Casimir inequalities for a spin-(3/2, 1, 1, ½) Heisenberg strip with four sites and two triangles per cell

Each cell n ∈ ℤ has spins aₙ, bₙ, cₙ and dₙ of lengths 3/2, 1, 1 and ½ (ħ = 1), and

H = Σₙ [aₙ·bₙ + aₙ·cₙ + aₙ·dₙ + dₙ·aₙ₊₁ + bₙ·cₙ + dₙ·dₙ₊₁].

Bound the ground-state energy per cell, e, in exact rationals by adding angular momenta.

Bounds and percentage ranges are rounded outwards (lower ends down, upper ends up). The gap and percentages come from the printed bounds.

Averaged over n, let x = ⟨aₙ·bₙ + aₙ·cₙ⟩/2, y = ⟨aₙ·dₙ + dₙ·aₙ₊₁⟩/2, z = ⟨bₙ·cₙ⟩ and u = ⟨dₙ·dₙ₊₁⟩, so that e = 2x + 2y + z + u. A block here is two groups of spins, with one coupling inside each and one between them. The pairs in a group of total length A add up to [A(A + 1) − Σs(s + 1)]/2, and groups of lengths A ≥ B have a scalar product in [−B(A + 1), AB]. A block's lowest level, averaged over its images under the lattice's symmetries, is a linear inequality on the means, and a linear program combines these.

Single bonds give x ≥ −5/2, y ≥ −5/4, z ≥ −2 and u ≥ −3/4, so e ≥ −5 − 5/2 − 2 − 3/4 = −41/4 = −10.25.

Blocks of three spins:
- (a₁ + b₁ + c₁)² ≥ 3/4 (spin ½ or more) puts its three pairs' sum at or above (3/4 − 15/4 − 2×2)/2, so 2x + z ≥ −7/2 (the last optimum had −7).
- d₁·(a₁ + a₂) ≥ −½×(3 + 1), so y ≥ −1 (was −5/4).
- With d₁ + d₂ of length 0 or 1, 2 a₂·(d₁ + d₂) + 5 d₁·d₂ is at least 0 − 15/4 = −15/4 or −5 + 5/4 = −15/4, so 4y + 5u ≥ −15/4 (was −35/4).
Then e = (2x + z) + (6/5)y + (1/5)(4y + 5u) ≥ −7/2 − 6/5 − 3/4 = −109/20 = −5.45. An optimal point is x = −5/4, y = −1, z = −1, u = 1/20. Such blocks of four, five or six gain nothing in x, y, z and u alone.

Bring in the uncoupled p = ⟨bₙ·dₙ + cₙ·dₙ + dₙ·bₙ₊₁ + dₙ·cₙ₊₁⟩/4, which must cancel in the end:
- (d₁ + a₂ + b₂ + c₂ + d₂)² ≥ 3/4 (spin ½ or more) puts its ten pairs' sum at or above (3/4 − 2×3/4 − 15/4 − 2×2)/2, so 2x + 2y + z + u + 4p ≥ −17/4.
- With d₁ + b₂ + c₂ + d₂ of length 0, 1, 2 or 3, 2 a₂·(d₁ + b₂ + c₂ + d₂) + d₁·b₂ + d₁·c₂ + d₁·d₂ + b₂·c₂ + b₂·d₂ + c₂·d₂ is at least 0 − 11/4 = −11/4, −5 − 7/4 = −27/4, −9 + 1/4 = −35/4 or −12 + 13/4 = −35/4, so 4x + 4y + z + u + 4p ≥ −35/4.
- With d₁ + d₂ and b₂ + c₂ of lengths (0, 0), (0, 1), (0, 2), (1, 0), (1, 1) or (1, 2), −2 (d₁ + d₂)·(b₂ + c₂) + d₁·d₂ + b₂·c₂ is at least −11/4, −7/4, 1/4, −7/4, −11/4 or −11/4, so z + u − 8p ≥ −11/4.
Then e = (1/3)(2x + 2y + z + u + 4p) + (1/3)(4x + 4y + z + u + 4p) + (1/3)(z + u − 8p) ≥ −17/12 − 35/12 − 11/12 = −21/4 = −5.25. An optimal point is x = −5/4, y = −1, z = −4/5, u = 1/20, p = 1/4.

All two-group blocks of up to six among nine consecutive spins (ordered a₁, b₁, c₁, d₁, a₂, …), with 16 unknowns, stay at −21/4. The uncoupled p was picked with hindsight, by trying subsets of the means in this program's certificate.

From above, take products of blocks in which two groups at full length are coupled to their least total spin. The projection theorem gives the moments, and a bond between blocks has their product. Periods of 1 and 2 cells were searched.
- Single spins, repeated every cell: point a₁ up and b₁, c₁, d₁ down. Then x = −3/2, y = −3/4, z = 1 and u = 1/4, so e ≤ −13/4 = −3.25.
- Pairs, repeated every two cells: couple a₁ with b₁ to total spin ½, pointing up, so that ⟨a₁·b₁⟩ = −5/2, ⟨aᶻ₁⟩ = 5/6 and ⟨bᶻ₁⟩ = −1/3; couple a₂ with d₁ to total spin 1, pointing up, so that ⟨d₁·a₂⟩ = −5/4, ⟨aᶻ₂⟩ = 5/4 and ⟨dᶻ₁⟩ = −1/4; couple b₂ with c₂ to a singlet, so that ⟨b₂·c₂⟩ = −2; point c₁, d₂ down. Then x = (−5/2 + 2×0 − 5/6)/4 = −5/6, y = (−5/4 − 5/12 − 5/24 − 5/8)/4 = −5/8, z = (1/3 − 2)/2 = −5/6 and u = 1/8, so e ≤ −29/8 = −3.625.
- Up to five spins, repeated every cell: couple b₁ + c₁ + d₁ (spin 5/2) with a₁ to total spin 1, pointing up, so that, for example, ⟨a₁·b₁⟩ = −21/10, ⟨a₁·d₁⟩ = −21/20, ⟨bᶻ₁⟩ = 7/10, ⟨dᶻ₁⟩ = 7/20 and ⟨aᶻ₁⟩ = −3/4. Then x = −21/10, y = (−21/80 − 21/20)/2 = −21/32, z = 1 and u = 49/400, so e ≤ −439/100 = −4.39.

Numerically, weighted clusters of 9 spins certify e ≥ −5.066 (0.3 s for the best cluster tried), and a matrix-product state of bond dimension 32 certifies e ≤ −5.006 (2 s). The gap between the rational bounds −21/4 and −439/100 is 0.860, about 17% of |e| ≈ 5.006. By the numerical bounds, the rational lower bound's own error is 21 to 29% of that gap.

The matrix-product state has x = −1.195, y = −0.883, z = −1.000, u = 0.151 and p = 0.209 (uncertified). Its excess over −21/4 is the sum of each inequality's slack times its multiplier:

inequality | slack | multiplier | product
2x + 2y + z + u + 4p ≥ −17/4 | 0.081 | 1/3 | 0.027
4x + 4y + z + u + 4p ≥ −35/4 | 0.425 | 1/3 | 0.142
z + u − 8p ≥ −11/4 | 0.229 | 1/3 | 0.076

These products, from the rounded means, add up to 0.245.

With coupling J on the u bonds, e = 2x + 2y + z + Ju. Keep to coupled pairs. Other blocks then matter too:
- d₂·(d₁ + d₃) ≥ −½×(1 + 1), so u ≥ −1/2.

J | optimal x, y, z, u | e ≥
0 to 5/2 | −5/4, −1, −1, 1/20 | −11/2 + (1/20)J
5/2 to 4 | −5/4, −5/16, −1, −1/2 | −33/8 − (1/2)J